CH₃⁸⁺ as a trapezoid: a two-sided bound from Temple's inequality, with the next level bounded by Sturmians

An electron moves around these fixed nuclei, with positions (x, y, z) in bohr:
  1: charge 6 at (−0.001, 0.001, 0)
  2: charge 1 at (−0.001, −0.139, 0)
  3: charge 1 at (0.121, 0.071, 0)
  4: charge 1 at (0.121, −0.209, 0)
E is the ground-state energy. In atomic units, without the constant repulsion between the nuclei, H = −∇²/2 + V, where V is the sum over the nuclei of −(charge)/(distance from the nucleus). Write Δ for ∇².
A variational calculation with many Gaussians gives E ≈ −31.984 (computed). It guides the search, but the proof does not rely on it. The task is to bound E from both sides, without a basis set. Proved bounds are rounded outwards at each step, and the window comes from the printed bounds.

Let E₁ be the next level among states that are even in z, as the lowest one is. On these states (H − E)(H − E₁) ≥ 0, as no level lies between. For a trial state with mean ⟨H⟩ < E₁ and variance σ² = ⟨H²⟩ − ⟨H⟩², that gives
  ⟨H⟩ − σ²/(E₁ − ⟨H⟩) ≤ E ≤ ⟨H⟩ (Temple's inequality).
E₁ may be replaced by a proved lower bound that is still above ⟨H⟩, but not by a variational estimate, which is too high. So first bound E₁ from below.

Let T = (k² − ∇²)/2. By the Birman–Schwinger principle, H has as many levels below −k²/2 as −kT⁻¹V has eigenvalues above k. For one nucleus of charge Z, that operator's eigenvalues are Z/n, and its eigenfunctions are the Sturmians of shell n, which are hydrogen-like orbitals that all have the exponent k. Keep the shells n ≤ N on each nucleus, and raise its other eigenvalues to Z/(N + 1). In the inner product ⟨f|T|g⟩, that gives
  −kT⁻¹V ≤ C + F,
where the number C is the sum of Z/(N + 1) over the nuclei, and F is the sum of Z(1/n − 1/(N + 1)) times the projection on each shell that is kept. F has finite rank, so its eigenvalues are those of a small matrix of the Sturmians' overlaps. These are polynomials times exponentials, such as (1 + kR) exp(−kR) for two 1s Sturmians a distance R apart. If C plus F's second largest eigenvalue on these states is at most k, then E₁ ≥ −k²/2. Here are the smallest such k, rounded up, as shells are added:
  N | size of the matrix | C | k | F's two largest eigenvalues | −k²/2, rounded down
  1 | 4 | 4.500 | 4.82 | 4.016, 0.311 | −12
One more step, not shown, raises the bound by less than 5% of its distance from the computed E, so it is not kept. At k = 4.82, the condition was verified in interval arithmetic, which proves E₁ ≥ −12.

Terms that are alike share a coefficient, and are written as sums:
  Σ is over all the nuclei
  Σ_A is over nucleus 1
  Σ_B is over nucleus 2
  Σ_C is over nucleus 3
  Σ_D is over nucleus 4
  Σ_K is over the pair (1, 2), 0.14 apart
  Σ_L is over the pair (1, 3), 0.14 apart
  Σ_M is over the pair (2, 4), 0.14 apart
  Σ_N is over the pair (3, 4), 0.28 apart
Inside a sum, a is the electron's distance from the first nucleus and b from the second. So |∇a| = 1 and Δa = 2/a, and c = ∇a·∇b is the cosine of the angle between the directions to the two nuclei. Also r² = x² + y² + z².

Now take ψ = P, with P a combination of Slater-like functions, so that Hψ = VP − ΔP/2. The variance is the mean square of Hψ/ψ − ⟨H⟩, the deviation of the local energy. The tables of regions show where that is large, but do not steer the search. Each round scans a fixed list of functions, with exponents and constants sized from the variational calculation, skipping any that are nearly combinations of those in use. Of the candidates that do not raise ⟨H⟩ too far, it keeps the one that gives the least σ². The others shown are sampled afterwards, favouring a low σ² or ⟨H⟩ but leaving out near-ties with the one kept. These rounds are only computed, and the last state is then treated rigorously.

Using the computed E, draw an exponent at random near 0.9√(−2E), and round it. Start with equal orbitals on all the nuclei, P = Σ(exp(−7.2a)).
Then ⟨H⟩ ≈ −28.8 and σ² ≈ 450. Temple's correction is about 450/17 ≈ 26.

Round 1. The variance comes from these regions:
  region | probability | share of σ² | mean deviation there
  within 0.05 of nucleus 1 | 1% | 20% | −70
  within 0.05 of nucleus 2 | 2% | 15% | 48
  within 0.05 of nucleus 3 | 1% | 17% | 60
  within 0.05 of nucleus 4 | 1% | 22% | 80
  in between | 82% | 26% | −1
  over 0.3 from every nucleus | 13% | under 0.5% | −0.1
Some of the candidates have these Laplacians:
  f = Σ_A(exp(−10a)), Δf = Σ_A((100 − 20/a) exp(−10a)).
  f = Σ_M(ab exp(−3.6a − 3.6b)), Δf = Σ_M((2a/b + 2b/a − 7.2a(2 + c) − 7.2b(2 + c) + 2c + 25.92ab(1 + c)) exp(−3.6a − 3.6b)).
  f = Σ_A(exp(−7.2a)), Δf = Σ_A((51.84 − 14.4/a) exp(−7.2a)).
  f = Σ_M((a + b) exp(−3.6a − 3.6b)), Δf = Σ_M((2/a − 7.2(a + b)/a + 2/b − 7.2(a + b)/b − 14.4(1 + c) + 25.92(1 + c)(a + b)) exp(−3.6a − 3.6b)).
  f = Σ_N(exp(−5a − 5b)), Δf = Σ_N((−10/a − 10/b + 50 + 50c) exp(−5a − 5b)).
With the coefficients that minimize σ² for each of the 90 candidates, the results include:
  function | its coefficient | ⟨H⟩ | σ²
  Σ_A(exp(−10a)) | 2.7 | −31.26 | 167
  Σ_M(ab exp(−3.6a − 3.6b)) | 63 | −23.47 | 198
  Σ_A(exp(−7.2a)) | 9.4 | −31.87 | 18.1
  Σ_M((a + b) exp(−3.6a − 3.6b)) | 10 | −26.35 | 228
  Σ_N(exp(−5a − 5b)) | −2.0 | −29.07 | 409
Keep Σ_A(exp(−7.2a)). Rounded, P = Σ(exp(−7.2a)) + 9 Σ_A(exp(−7.2a)).
Then ⟨H⟩ ≈ −31.87 and σ² ≈ 18. Temple's correction is about 18/20 ≈ 0.90.

Round 2. The variance comes from these regions:
  region | probability | share of σ² | mean deviation there
  within 0.05 of nucleus 1 | 3% | 34% | 8
  within 0.05 of nucleus 2 | 1% | 3% | −1
  within 0.05 of nucleus 3 | 1% | 4% | 3
  within 0.05 of nucleus 4 | under 0.5% | 20% | 21
  in between | 82% | 35% | −0.7
  over 0.3 from every nucleus | 13% | 4% | 2.4
Some of the candidates have these Laplacians:
  f = Σ_K(b² exp(−7.2a)), Δf = Σ_K((6 − 14.4b²/a + 51.84b² − 28.8bc) exp(−7.2a)).
  f = Σ_B(a³ exp(−7.2a)), Δf = Σ_B((12a − 57.6a² + 51.84a³) exp(−7.2a)).
  f = Σ_C(a exp(−7.2a)), Δf = Σ_C((2/a − 28.8 + 51.84a) exp(−7.2a)).
  f = Σ_K((a² − b²) exp(−20a)), Δf = Σ_K((−120a + 40b²/a + 400a² − 400b² + 80bc) exp(−20a)).
  f = exp(−10√(0.03 + r²)), Δf = (100r²/(0.03 + r²) + 10r²/((0.03 + r²)√(0.03 + r²)) − 30/√(0.03 + r²)) exp(−10√(0.03 + r²)).
With the coefficients that minimize σ² for each of the 89 candidates, the results include:
  function | its coefficient | ⟨H⟩ | σ²
  Σ_K(b² exp(−7.2a)) | −5.4 | −31.93 | 17.2
  Σ_B(a³ exp(−7.2a)) | −6.5 | −31.90 | 17.8
  Σ_C(a exp(−7.2a)) | 2.0 | −31.82 | 16.8
  Σ_K((a² − b²) exp(−20a)) | 37 | −31.88 | 9.04
  exp(−10√(0.03 + r²)) | 8.8 | −31.90 | 6.49
Keep exp(−10√(0.03 + r²)). Rounded, P = Σ(exp(−7.2a)) + 12 Σ_A(exp(−7.2a)) + 9 exp(−10√(0.03 + r²)).
Then ⟨H⟩ ≈ −31.90 and σ² ≈ 6.5. Temple's correction is about 6.5/20 ≈ 0.33.

Round 3. The variance comes from these regions:
  region | probability | share of σ² | mean deviation there
  within 0.05 of nucleus 1 | 3% | 3% | −1.3
  within 0.05 of nucleus 2 | 1% | 7% | −7
  within 0.05 of nucleus 3 | 1% | 2% | −3.2
  within 0.05 of nucleus 4 | under 0.5% | 12% | 9
  in between | 83% | 72% | −0.1
  over 0.3 from every nucleus | 12% | 4% | 1.3
Some of the candidates have these Laplacians:
  f = Σ_D(exp(−10a)), Δf = Σ_D((100 − 20/a) exp(−10a)).
  f = Σ_N((a − b)² exp(−3.6a − 3.6b)), Δf = Σ_N((4(a − b)/a − 7.2(a − b)²/a − 4(a − b)/b − 7.2(a − b)²/b + 4(1 − c) + 25.92(1 + c)(a − b)²) exp(−3.6a − 3.6b)).
  f = x exp(−7.2√(0.03 + r²))/(0.03 + r²), Δf = (−36x/((0.03 + r²)√(0.03 + r²)) − 10x/(0.03 + r²)² + 51.84r²x/(0.03 + r²)² + 36r²x/((0.03 + r²)²√(0.03 + r²)) + 8r²x/(0.03 + r²)³) exp(−7.2√(0.03 + r²)).
  f = Σ_C(a³ exp(−7.2a)), Δf = Σ_C((12a − 57.6a² + 51.84a³) exp(−7.2a)).
With the coefficients that minimize σ² for each of the 88 candidates, the results include:
  function | its coefficient | ⟨H⟩ | σ²
  Σ_K(b² exp(−7.2a)) | −8.7 | −31.94 | 5.20
  Σ_D(exp(−10a)) | −0.34 | −31.90 | 5.28
  Σ_N((a − b)² exp(−3.6a − 3.6b)) | −9.5 | −31.92 | 4.73
  x exp(−7.2√(0.03 + r²))/(0.03 + r²) | 0.56 | −31.93 | 4.17
  Σ_C(a³ exp(−7.2a)) | −7.3 | −31.91 | 6.31
Keep x exp(−7.2√(0.03 + r²))/(0.03 + r²). Rounded, P = Σ(exp(−7.2a)) + 13 Σ_A(exp(−7.2a)) + 10 exp(−10√(0.03 + r²)) + 0.6x exp(−7.2√(0.03 + r²))/(0.03 + r²).
Then ⟨H⟩ ≈ −31.93 and σ² ≈ 4.2. Temple's correction is about 4.2/20 ≈ 0.21.

Round 4. The variance comes from these regions:
  region | probability | share of σ² | mean deviation there
  within 0.05 of nucleus 1 | 3% | 2% | −0.8
  within 0.05 of nucleus 2 | 1% | 15% | −8
  within 0.05 of nucleus 3 | 1% | 2% | −1.9
  within 0.05 of nucleus 4 | under 0.5% | 13% | 7
  in between | 83% | 63% | −0.1
  over 0.3 from every nucleus | 12% | 5% | 1.2
Some of the candidates have these Laplacians:
  f = Σ_L((b − a) exp(−7.2b)), Δf = Σ_L((−2/a + 2/b − 14.4(b − a)/b + 14.4(c − 1) + 51.84(b − a)) exp(−7.2b)).
  f = Σ_M((b² − a²) exp(−20b)), Δf = Σ_M((40a²/b − 120b − 400a² + 80ac + 400b²) exp(−20b)).
  f = Σ_K(exp(−5.76a − 1.44b)), Δf = Σ_K((−11.52/a − 2.88/b + 2.0736(17 + 8c)) exp(−5.76a − 1.44b)).
  f = Σ_K(exp(−7.2a)/(0.5 + b)), Δf = Σ_K((−14.4/(a(0.5 + b)) + 51.84/(0.5 + b) − 2/(b(0.5 + b)²) + 14.4c/(0.5 + b)² + 2/(0.5 + b)³) exp(−7.2a)).
  f = Σ_N(ab exp(−5a − 5b)), Δf = Σ_N((2a/b + 2b/a − 10a(2 + c) − 10b(2 + c) + 2c + 50ab(1 + c)) exp(−5a − 5b)).
With the coefficients that minimize σ² for each of the 87 candidates, the results include:
  function | its coefficient | ⟨H⟩ | σ²
  Σ_L((b − a) exp(−7.2b)) | no gain (meaning under about 1%)
  Σ_M((b² − a²) exp(−20b)) | 9.5 | −31.933 | 3.13
  Σ_K(exp(−5.76a − 1.44b)) | 5.9 | −31.953 | 1.93
  Σ_K(exp(−7.2a)/(0.5 + b)) | 2.1 | −31.967 | 1.88
  Σ_N(ab exp(−5a − 5b)) | no gain
Keep Σ_K(exp(−7.2a)/(0.5 + b)). Rounded, P = Σ(exp(−7.2a)) + 10 Σ_A(exp(−7.2a)) + 11 exp(−10√(0.03 + r²)) + 0.6x exp(−7.2√(0.03 + r²))/(0.03 + r²) + 2 Σ_K(exp(−7.2a)/(0.5 + b)).
Then ⟨H⟩ ≈ −31.968 and σ² ≈ 1.9. Temple's correction is about 1.9/20 ≈ 0.095.

Round 5. The variance comes from these regions:
  region | probability | share of σ² | mean deviation there
  within 0.05 of nucleus 1 | 3% | 2% | −0.5
  within 0.05 of nucleus 2 | 1% | 9% | 0.8
  within 0.05 of nucleus 3 | 1% | 5% | −2.3
  within 0.05 of nucleus 4 | under 0.5% | 25% | 6
  in between | 84% | 56% | within ±0.05
  over 0.3 from every nucleus | 11% | 3% | 0.4
Some of the candidates have these Laplacians:
  f = y exp(−7.2√(0.1 + r²))/(0.1 + r²), Δf = (−36y/((0.1 + r²)√(0.1 + r²)) − 10y/(0.1 + r²)² + 51.84r²y/(0.1 + r²)² + 36r²y/((0.1 + r²)²√(0.1 + r²)) + 8r²y/(0.1 + r²)³) exp(−7.2√(0.1 + r²)).
  f = Σ_M((a − b)² exp(−3.6a − 3.6b)), Δf = Σ_M((4(a − b)/a − 7.2(a − b)²/a − 4(a − b)/b − 7.2(a − b)²/b + 4(1 − c) + 25.92(1 + c)(a − b)²) exp(−3.6a − 3.6b)).
  f = Σ_M(ab exp(−5a − 5b)), Δf = Σ_M((2a/b + 2b/a − 10a(2 + c) − 10b(2 + c) + 2c + 50ab(1 + c)) exp(−5a − 5b)).
  f = y² exp(−7.2√(0.1 + r²))/(0.1 + r²), Δf = (2/(0.1 + r²) − 50.4y²/((0.1 + r²)√(0.1 + r²)) − 14y²/(0.1 + r²)² + 51.84r²y²/(0.1 + r²)² + 36r²y²/((0.1 + r²)²√(0.1 + r²)) + 8r²y²/(0.1 + r²)³) exp(−7.2√(0.1 + r²)).
  f = Σ_D(a² exp(−10a)), Δf = Σ_D((6 − 60a + 100a²) exp(−10a)).
  f = Σ_L(exp(−3.6a − 3.6b)/(a + b)), Δf = Σ_L((−7.2/(a(a + b)) − 7.2/(b(a + b)) + 25.92(1 + c)/(a + b) − 2/(a(a + b)²) − 2/(b(a + b)²) + 14.4(1 + c)/(a + b)² + 4(1 + c)/(a + b)³) exp(−3.6a − 3.6b)).
With the coefficients that minimize σ² for each of the 86 candidates, the results include:
  function | its coefficient | ⟨H⟩ | σ²
  y exp(−7.2√(0.1 + r²))/(0.1 + r²) | −2.2 | −31.977 | 1.25
  Σ_M((a − b)² exp(−3.6a − 3.6b)) | −13 | −31.974 | 0.896
  Σ_M(ab exp(−3.6a − 3.6b)) | no gain
  Σ_M(ab exp(−5a − 5b)) | 18 | −31.968 | 1.51
  y² exp(−7.2√(0.1 + r²))/(0.1 + r²) | no gain
  Σ_D(a² exp(−10a)) | 6.4 | −31.967 | 1.82
  Σ_L(exp(−3.6a − 3.6b)/(a + b)) | 0.033 | −31.964 | 1.70
Keep Σ_M((a − b)² exp(−3.6a − 3.6b)). Rounded, P = Σ(exp(−7.2a)) + 8 Σ_A(exp(−7.2a)) + 9 exp(−10√(0.03 + r²)) + 0.45x exp(−7.2√(0.03 + r²))/(0.03 + r²) + 2.3 Σ_K(exp(−7.2a)/(0.5 + b)) − 13 Σ_M((a − b)² exp(−3.6a − 3.6b)).
Then ⟨H⟩ ≈ −31.975 and σ² ≈ 0.91. Temple's correction is about 0.91/20 ≈ 0.046.

Round 6. The variance comes from these regions:
  region | probability | share of σ² | mean deviation there
  within 0.05 of nucleus 1 | 3% | 6% | 0.1
  within 0.05 of nucleus 2 | 1% | 4% | 0.5
  within 0.05 of nucleus 3 | 1% | 5% | −0.8
  within 0.05 of nucleus 4 | under 0.5% | 4% | 2.2
  in between | 84% | 75% | within ±0.05
  over 0.3 from every nucleus | 11% | 6% | 0.3
Some of the candidates have these Laplacians:
  f = Σ_B(a exp(−7.2a)), Δf = Σ_B((2/a − 28.8 + 51.84a) exp(−7.2a)).
  f = Σ_N(exp(−7.2a)/(0.2 + b)), Δf = Σ_N((−14.4/(a(0.2 + b)) + 51.84/(0.2 + b) − 2/(b(0.2 + b)²) + 14.4c/(0.2 + b)² + 2/(0.2 + b)³) exp(−7.2a)).
With the coefficients that minimize σ² for each of the 85 candidates, the results include:
  function | its coefficient | ⟨H⟩ | σ²
  y exp(−7.2√(0.1 + r²))/(0.1 + r²) | −1.4 | −31.979 | 0.586
  Σ_N((a − b)² exp(−3.6a − 3.6b)) | −3.5 | −31.976 | 0.759
  Σ_B(a exp(−7.2a)) | 0.87 | −31.975 | 0.848
  Σ_N(exp(−7.2a)/(0.2 + b)) | 0.031 | −31.974 | 0.883
Keep y exp(−7.2√(0.1 + r²))/(0.1 + r²). Rounded, P = Σ(exp(−7.2a)) + 9 Σ_A(exp(−7.2a)) + 10 exp(−10√(0.03 + r²)) + 0.5x exp(−7.2√(0.03 + r²))/(0.03 + r²) + 2.1 Σ_K(exp(−7.2a)/(0.5 + b)) − 12 Σ_M((a − b)² exp(−3.6a − 3.6b)) − 1.4y exp(−7.2√(0.1 + r²))/(0.1 + r²).
Then ⟨H⟩ ≈ −31.979 and σ² ≈ 0.59. Temple's correction is about 0.59/20 ≈ 0.030.

Round 7. The variance comes from these regions:
  region | probability | share of σ² | mean deviation there
  within 0.05 of nucleus 1 | 3% | 6% | −0.2
  within 0.05 of nucleus 2 | 1% | 3% | −0.8
  within 0.05 of nucleus 3 | 1% | 11% | −1.8
  within 0.05 of nucleus 4 | under 0.5% | 4% | 1.6
  in between | 84% | 68% | within ±0.05
  over 0.3 from every nucleus | 11% | 8% | 0.3
Some of the candidates have these Laplacians:
  f = Σ_K((b² − a²) exp(−20b)), Δf = Σ_K((40a²/b − 120b − 400a² + 80ac + 400b²) exp(−20b)).
  f = Σ_D(exp(−7.2a)/(0.5 + a)), Δf = Σ_D((−14.4/(a(0.5 + a)) + 51.84/(0.5 + a) − 2/(a(0.5 + a)²) + 14.4/(0.5 + a)² + 2/(0.5 + a)³) exp(−7.2a)).
  f = Σ_K(a² exp(−7.2b)), Δf = Σ_K((6 − 14.4a²/b + 51.84a² − 28.8ac) exp(−7.2b)).
  f = Σ_M((a² − b²) exp(−10a)), Δf = Σ_M((−60a + 20b²/a + 100a² − 100b² + 40bc) exp(−10a)).
  f = Σ_L(exp(−5.76a − 1.44b)), Δf = Σ_L((−11.52/a − 2.88/b + 2.0736(17 + 8c)) exp(−5.76a − 1.44b)).
  f = Σ_M(b² exp(−7.2a)), Δf = Σ_M((6 − 14.4b²/a + 51.84b² − 28.8bc) exp(−7.2a)).
With the coefficients that minimize σ² for each of the 84 candidates, the results include:
  function | its coefficient | ⟨H⟩ | σ²
  Σ_K((b² − a²) exp(−20b)) | no gain
  Σ_D(exp(−7.2a)/(0.5 + a)) | −0.058 | −31.979 | 0.519
  Σ_K(a² exp(−7.2b)) | −1.7 | −31.981 | 0.542
  Σ_M((a² − b²) exp(−10a)) | −5.4 | −31.979 | 0.495
  Σ_L(exp(−5.76a − 1.44b)) | 1.8 | −31.979 | 0.464
  Σ_M(b² exp(−7.2a)) | no gain
Keep Σ_L(exp(−5.76a − 1.44b)). Rounded, P = Σ(exp(−7.2a)) + 8 Σ_A(exp(−7.2a)) + 9.4 exp(−10√(0.03 + r²)) + 0.4x exp(−7.2√(0.03 + r²))/(0.03 + r²) + 2.5 Σ_K(exp(−7.2a)/(0.5 + b)) − 11 Σ_M((a − b)² exp(−3.6a − 3.6b)) − 2y exp(−7.2√(0.1 + r²))/(0.1 + r²) + 2 Σ_L(exp(−5.76a − 1.44b)).
Then ⟨H⟩ ≈ −31.979 and σ² ≈ 0.47. Temple's correction is about 0.47/20 ≈ 0.024.
One more round still finds a gain, but only seven rounds were planned, so stop here.

For the last state kept, integration with interval arithmetic on boxes, with separate bounds at the nuclei and far away, gives −31.9810 ≤ ⟨H⟩ ≤ −31.9771 and σ² ≤ 0.470. Temple's correction is at most 0.470/19.9 ≤ 0.0237, which proves −32.0047 ≤ E ≤ −31.9771, a window of 0.028.